One electron on the bare nuclei of C₄H₉NO (SMILES CN/C=C\OC)

The 15 nuclei of C₄H₉NO are fixed by this idealized Z-matrix, in bohr and degrees:
C1
N2 C1 2.75
C3 N2 2.6 C1 124
C4 C3 2.55 N2 126 C1 160
O5 C4 2.6 C3 122 N2 0
C6 O5 2.7 C4 112 C3 155
H7 C1 2.05 N2 111 C3 −70
H8 C1 2.05 N2 111 C3 50
H9 C1 2.05 N2 110 C3 170
H10 N2 1.95 C1 116 H7 80
H11 C3 2.05 N2 114 C1 −20
H12 C4 2.05 C3 122 N2 180
H13 C6 2.05 O5 108 C4 −175
H14 C6 2.05 O5 111 C4 65
H15 C6 2.05 O5 111 C4 −60
One nonrelativistic electron in ℝ³ has H = −½Δ − Σ Zᵢ/rᵢ in atomic units. We enclose the deepest levels of this ion, C₄H₉NO⁴⁷⁺.

Bounds are rounded outwards (lower ones down, upper ones up). Percentages come from the printed numbers.

Near a nucleus Z, the other 14 attract by Φ + U₁ + U₂ + …, where the multipole Uₗ has the angular mean square (Mₗrˡ)²/(2l+1), so M₁ is the field. Its 1s level should be near e = −Z²/2 − Φ. Distances are shown rounded, but all sums use them unrounded.
C1: Φ = 7/2.75 + 6/4.72 + 6/7.08 + 8/8.13 + 6/10.7 + 3×1/2.05 + 1/4.01 + 1/5.04 + 1/8.72 + 1/11.7 + 1/11.8 + 1/11.1 ≈ 8.493, so e ≈ −26.493. The fields, 0.93 from N2, 0.27 from C3, 0.24 from H7, 0.24 from H8 and 10 more, combine to M₁ = 1.32; M₂ = 0.318 and M₃ = 0.232.
N2: Φ = 6/2.75 + 6/2.6 + 6/4.59 + 8/5.46 + 6/7.99 + 2×1/3.98 + 1/3.95 + 1/1.95 + 1/3.91 + 1/6.44 + 1/9.04 + 1/9.17 + 1/8.40 ≈ 10.033, so e ≈ −34.533. The fields, 0.89 from C3, 0.79 from C1, 0.28 from C4, 0.27 from O5 and 10 more, combine to M₁ = 0.868; M₂ = 0.537 and M₃ = 0.241.
C3: Φ = 6/4.72 + 7/2.6 + 6/2.55 + 8/4.50 + 6/6.74 + 1/5.47 + 1/5.23 + 1/6.37 + 1/3.82 + 1/2.05 + 1/4.03 + 1/8.26 + 1/7.54 + 1/7.05 ≈ 10.906, so e ≈ −28.906. The fields, 1.0 from N2, 0.92 from C4, 0.39 from O5, 0.27 from C1 and 10 more, combine to M₁ = 1.15; M₂ = 0.638 and M₃ = 0.287.
C4: Φ = 6/7.08 + 7/4.59 + 6/2.55 + 8/2.6 + 6/4.39 + 1/7.65 + 1/7.77 + 1/8.53 + 1/4.90 + 1/3.99 + 1/2.05 + 1/6.13 + 1/5.001 + 1/4.93 ≈ 11.054, so e ≈ −29.054. The fields, 1.2 from O5, 0.92 from C3, 0.33 from N2, 0.31 from C6 and 10 more, combine to M₁ = 1.22; M₂ = 0.651 and M₃ = 0.304.
O5: Φ = 6/8.13 + 7/5.46 + 6/4.50 + 6/2.6 + 6/2.7 + 1/8.73 + 1/9.27 + 1/9.14 + 1/4.76 + 1/6.35 + 1/3.95 + 1/3.86 + 2×1/3.93 ≈ 9.602, so e ≈ −41.602. The fields, 0.89 from C4, 0.82 from C6, 0.30 from C3, 0.24 from N2 and 10 more, combine to M₁ = 1.18; M₂ = 0.505 and M₃ = 0.210.
C6: Φ = 6/10.7 + 7/7.99 + 6/6.74 + 6/4.39 + 8/2.7 + 1/11.4 + 2×1/11.7 + 1/7.33 + 1/8.32 + 1/4.65 + 3×1/2.05 ≈ 8.849, so e ≈ −26.849. The fields, 1.1 from O5, 0.31 from C4, 0.24 from H13, 0.24 from H14 and 10 more, combine to M₁ = 1.49; M₂ = 0.376 and M₃ = 0.252.

Cutting space into disjoint balls and their exterior, with Neumann conditions, lowers every level. For a nucleus alone in a ball of radius d, the slopes of hydrogen's regular s and p solutions at Zd give floors, in units of Z²: O (d = 0.7) has its first two levels above −0.503×64 and −0.181×64; N (d = 0.8) has its first two levels above −0.503×49 and −0.181×49; C (d = 0.9) has its first two levels above −0.504×36 and −0.183×36; H (d = 0.6) has no level under −2.557. In O5's ball the others attract by at most Σ Z/(distance − 0.7) ≈ 6/7.43 + 7/4.76 + 6/3.80 + 6/1.9 + 6/2 + 1/8.03 + 1/8.57 + 1/8.44 + 1/4.06 + 1/5.65 + 1/3.25 + 1/3.16 + 2×1/3.23, which rounds up to 12.1. The exterior's potential is harmonic, so it is lowest on some ball's surface. For each ball, here are that attraction, the floors under its first two levels, and the floor under the potential on its surface.
ball | others | first | second | surface
C1 | 11.7 | −29.9 | −18.3 | −18.4
N2 | 13.3 | −38.0 | −22.2 | −22.1
C3 | 15.2 | −33.4 | −21.8 | −21.9
C4 | 15.5 | −33.7 | −22.1 | −22.2
O5 | 12.1 | −44.3 | −23.7 | −23.6
C6 | 12.3 | −30.5 | −18.9 | −19.0
H10 (the worst H) | 14.5 | −17.1 | – | −16.2
So at most 6 levels lie under ρ = −23.7, set by O5's second level, and the ground energy is at least −44.3, against −1152 for the united atom.

With that count, Temple's lower bound lies about σ²/(−23.7 − e) under the energy of a trial function with variance σ². A plain 1s has σ² ≈ M₁²/Z² + 9M₂²/2Z⁴ + 45M₃²/Z⁶. The factor 1 + Σ Uₗ(1/(lZ²) + r/((l+1)Z)), over l ≤ L, cancels those multipoles and gains about 9M₁²/4Z⁴ + 15M₂²/2Z⁶ + 525M₃²/8Z⁸.
C1: σ² ≈ 1.32²/36 + 0.318²/288 + 0.232²/1037 ≈ 0.049, and with every remainder bounded it is at most 0.050, costing 0.050/2.79 = 0.018. Polarizing gains 0.0030 + 1.6×10⁻⁵ + 2.1×10⁻⁶, and leaves σ² ≤ 0.00076, 0.00018, 0.00011 for L = 1, 2, 3.
N2: σ² ≈ 0.868²/49 + 0.537²/534 + 0.241²/2614 ≈ 0.016, and with every remainder bounded it is at most 0.017, costing 0.017/10.8 = 0.0016. Polarizing gains 0.00071 + 1.8×10⁻⁵ + 6.6×10⁻⁷, and leaves σ² ≤ 0.00061, 3.4×10⁻⁵, 6.8×10⁻⁶ for L = 1, 2, 3.
C3: σ² ≈ 1.15²/36 + 0.638²/288 + 0.287²/1037 ≈ 0.038, and with every remainder bounded it is at most 0.039, costing 0.039/5.21 = 0.0075. Polarizing gains 0.0023 + 6.5×10⁻⁵ + 3.2×10⁻⁶, and leaves σ² ≤ 0.0017, 0.00018, 6.2×10⁻⁵ for L = 1, 2, 3.
C4: σ² ≈ 1.22²/36 + 0.651²/288 + 0.304²/1037 ≈ 0.043, and with every remainder bounded it is at most 0.044, costing 0.044/5.35 = 0.0082. Polarizing gains 0.0026 + 6.8×10⁻⁵ + 3.6×10⁻⁶, and leaves σ² ≤ 0.0018, 0.00021, 7.8×10⁻⁵ for L = 1, 2, 3.
O5: σ² ≈ 1.18²/64 + 0.505²/910 + 0.210²/5825 ≈ 0.022, and with every remainder bounded it is at most 0.023, costing 0.023/17.9 = 0.0013. Polarizing gains 0.00076 + 7.3×10⁻⁶ + 1.7×10⁻⁷, and leaves σ² ≤ 0.00031, 1.5×10⁻⁵, 5.0×10⁻⁶ for L = 1, 2, 3.
C6: σ² ≈ 1.49²/36 + 0.376²/288 + 0.252²/1037 ≈ 0.062, and with every remainder bounded it is at most 0.063, costing 0.063/3.15 = 0.020. Polarizing gains 0.0039 + 2.3×10⁻⁵ + 2.5×10⁻⁶, and leaves σ² ≤ 0.0011, 0.00026, 0.00017 for L = 1, 2, 3.

Lehmann's method treats the 6 functions together: if (H−λ)(H−ρ) is negative on the span of m of them, m levels lie between λ and ρ. Terms between sites are bounded by Cauchy–Schwarz. This and Ritz's upper bounds take 1.0 s of interval arithmetic. The table has each level's enclosure without polarization, its widths before rounding as L grows, and the best enclosure.
level | near | L=0 | widths at L=1, 2, 3 | best | width/Φ
1 | O5 | [−41.6036, −41.6023] | 2×10⁻⁵, 8×10⁻⁷, 2×10⁻⁷ | [−41.6030972, −41.6030969] | 3×10⁻⁶%
2 | N2 | [−34.5341, −34.5326] | 6×10⁻⁵, 3×10⁻⁶, 6×10⁻⁷ | [−34.5333293, −34.5333286] | 7×10⁻⁶%
3 | C4 | [−29.0621, −29.0539] | 0.0003, 5×10⁻⁵, 3×10⁻⁵ | [−29.05663, −29.05660] | 0.0003%
4 | C3 | [−28.9133, −28.9058] | 0.0003, 4×10⁻⁵, 2×10⁻⁵ | [−28.90819, −28.90816] | 0.0003%
5 | C6 | [−26.869, −26.848] | 0.0003, 8×10⁻⁵, 5×10⁻⁵ | [−26.85277, −26.85271] | 0.0007%
6 | C1 | [−26.511, −26.493] | 0.0003, 6×10⁻⁵, 4×10⁻⁵ | [−26.49618, −26.49614] | 0.0005%

The C levels spread over at least 2.56, from C4 up to C1. To more digits C6's e is in [−26.8488090, −26.8488089], so level 5 lies between 0.00390 and 0.00397 below it. The balls' −44.3 was 6.5% too low.